A moment bootstrap for the Hubbard model on the kagome lattice at n = 5/9

Spin-½ electrons move on an infinite two-dimensional lattice with sites A, B and C in each cell. Each cell's bonds, with the far end's cell offset in brackets, are A–B, A–C, B–C, B–A(1,0), C–A(0,1), B–C(1,−1). Each site has four bonds.

  H = −Σ_bonds t T_ij + Σ_sites U d_i,

with T_ij = Σ_σ (c†_iσ c_jσ + h.c.), n_i = n_i↑ + n_i↓ and d_i = n_i↑ n_i↓. Here t = 1 and U = 2. There are n = 5/9 electrons per site, or 5/3 per cell, and e is the ground-state energy per site. Which families of operators raise the lower bound on e most?

Bounds on e are rounded outwards (lower ones down, upper ones up), and a tiny safety margin can shift even round values. Gaps and percentages come from the rounded bounds.

For any operators O_a, the matrix ⟨O_a† O_b⟩ is positive semidefinite. The expectation values (moments) of a ground state averaged over the symmetries of H obey this. So the least energy of all symmetric moments that do, and that have the given density, is a lower bound, which a sum of squares certifies. Sites are named by position, so B10 is site B of cell (1,0). The equation of motion
  [c↑(A11), H] = −[c↑(B01) + c↑(C10) + c↑(B11) + c↑(C11)] + 2 n↓(A11) c↑(A11)
suggests which O to try.

Positive density matrices on single bonds, kept throughout, give e ≥ −2.17013. At that optimum the amplitudes g = ⟨c†_i↑ c_j↑⟩ around a site have Σg² = 4 × 0.2774² ≈ 0.308, above Pauli's limit ⟨n↑⟩(1 − ⟨n↑⟩) = 0.278 × 0.722 ≈ 0.201. Operators are taken from windows: those of radius 0 to 2, counted in bonds, around the sites A00 B00 hold 2, 7 and 17 sites. Taking as O every c_i and c†_i in the largest window gives −1.59537. That optimum has Σg² = 4 × 0.1994² ≈ 0.159. The site is empty, spin up, spin down or doubly occupied with probabilities 0.444, 0.278, 0.278 and 0, for which Cauchy–Schwarz allows 0.278(√0.444 + √0)² ≈ 0.123, so no state has these moments. Adding b_iσ = (2n_i,−σ − 1)c_iσ gives −1.48126. With windows of radius 0, 1 and 2 this bound is −2.17013, −1.55778 and −1.48126.

Upper bounds come from trial states. Uncorrelated sites, filled at random so as to minimize just the on-site terms, have energy 0. A Hartree–Fock state with no appreciable local spins and about equal densities on all sites gives e ≤ −1.38376. Separate strips holding 8/9 of the bonds, in matrix-product states of bond dimension 50, give e ≤ −1.28131. A gap is the distance from a lower bound to −1.38376, relative to the energy 1.38376 gained over the uncorrelated sites.

Each round now tries every remaining family and keeps the best. One-site operators fill the window of radius 2, and the others that of radius 1, which has 9 bonds. Here a pair i, j is a bond; a triple i, j, k is any three connected sites; l is two bonds from i; ñ_i = n_i − 1; S is the spin. Adjoints and all spin components are included. The 3-site ρ is the density matrix of the sites A00 B00 C00, A01 B01 C10 and A00 B00 A10. A ground state also has ⟨[H, O]⟩ = 0, which is tried for number-conserving O of low degree whose equation needs no new moments. Trials above a size limit were skipped. Each entry is the rise of the rounded lower bound, in percent of the distance 0.09750 from −1.48126 to the upper bound, and 0 stands for anything under 0.05.
family | new moments at first | round 1 | round 2 | round 3 | round 4
{n_i, n_i², S_i, c†_i c_j} | 149 | 0 | 0 | 0.1 | 0
{c_i c_i, c_i c_j} | 53 | 0 | 0 | 0.1 | 0
ñ_i c_j | 105 | 6.1 | 0.9 | 1.9 | kept
S_i c_j | 132 | 9.3 | kept | kept | kept
c†_i c_j c_j | 106 | 0.6 | 0.2 | 1.0 | not tried
ñ_i ñ_j | 13 | 0 | 0 | 0 | 0
{c†_i b_j, b†_i b_j} | 265 | 0 | 0 | 0 | not tried
S_i b_j | 132 | 3.1 | 0.4 | not tried | not tried
c†_i c_j c_k | 793 | 1.9 | 1.6 | kept | kept
c_i c_j c_k | 150 | 0 | 0 | 0.6 | 0
c†_i c_l | 52 | 0 | 0 | 0 | 0
S_i c_l | 175 | 0.9 | 0.8 | 1.4 | not tried
3-site ρ | 114 | 0.3 | 0 | 0.3 | 0
⟨[H, O]⟩ = 0 | 0 | 0.1 | 0.1 | 0.2 | 0.2
Once c†_i c_j c_k is in, the gain from ñ_i c_j grows from 0.9% to 1.9%. Once c†_i c_j c_k is in, the gain from c†_i c_j c_j grows from 0.2% to 1.0%. Most of what ñ_i c_j offered in round 1 is also supplied by S_i c_j. Most of what S_i b_j offered in round 1 is also supplied by S_i c_j.

In the ladder each row adds to those above it. The last columns are some uncertified means at one optimum. Sums and limits use their unrounded values.
added | moments | largest matrix | seconds for this solve alone | lower bound | gap | d_i | T_ij | S_i·S_j | Σg² | its Cauchy–Schwarz limit
bonds only | 10 | 4 | <0.1 | −2.17013 | 57% | 0.024 | 1.109 | −0.047 | 0.308 | 0.179
c_i | 23 | 17 | <0.1 | −1.59537 | 15% | 0.000 | 0.798 | −0.031 | 0.159 | 0.123
b_i | 53 | 34 | <0.1 | −1.48126 | 7.0% | 0.040 | 0.781 | −0.097 | 0.152 | 0.191
S_i c_j | 185 | 52 | 0.1 | −1.47216 | 6.4% | 0.049 | 0.785 | −0.069 | 0.154 | 0.195
c†_i c_j c_k | 1186 | 118 | 4 | −1.47057 | 6.3% | 0.050 | 0.785 | −0.068 | 0.154 | 0.196
ñ_i c_j | 1433 | 136 | 6 | −1.46870 | 6.1% | 0.052 | 0.786 | −0.067 | 0.154 | 0.196
⟨[H, O]⟩ = 0 | 1433 | 136 | 6 | −1.46849 | 6.1% | 0.052 | 0.786 | −0.067 | 0.155 | 0.196

From the bound −1.46849 after round 4, leaving out c_i costs 0.08665; b_i costs 0.02157; S_i c_j costs 0.00346; c†_i c_j c_k costs 0.00266; ñ_i c_j costs 0.00189; ⟨[H, O]⟩ = 0 costs 0.00021.

The gap 0.08473 of the best bound splits among the terms of H by the difference of their uncertified means:
term | coefficient per site | mean in the bound | in the best trial state | part of the gap
d_i | 2 | 0.0520 | 0.0772 | 0.0504
T_ij | −2 | 0.7862 | 0.7690 | 0.0344
These approximate parts add up to 0.0848.

Result: −1.46849 ≤ e ≤ −1.38376, a gap of 6.1%.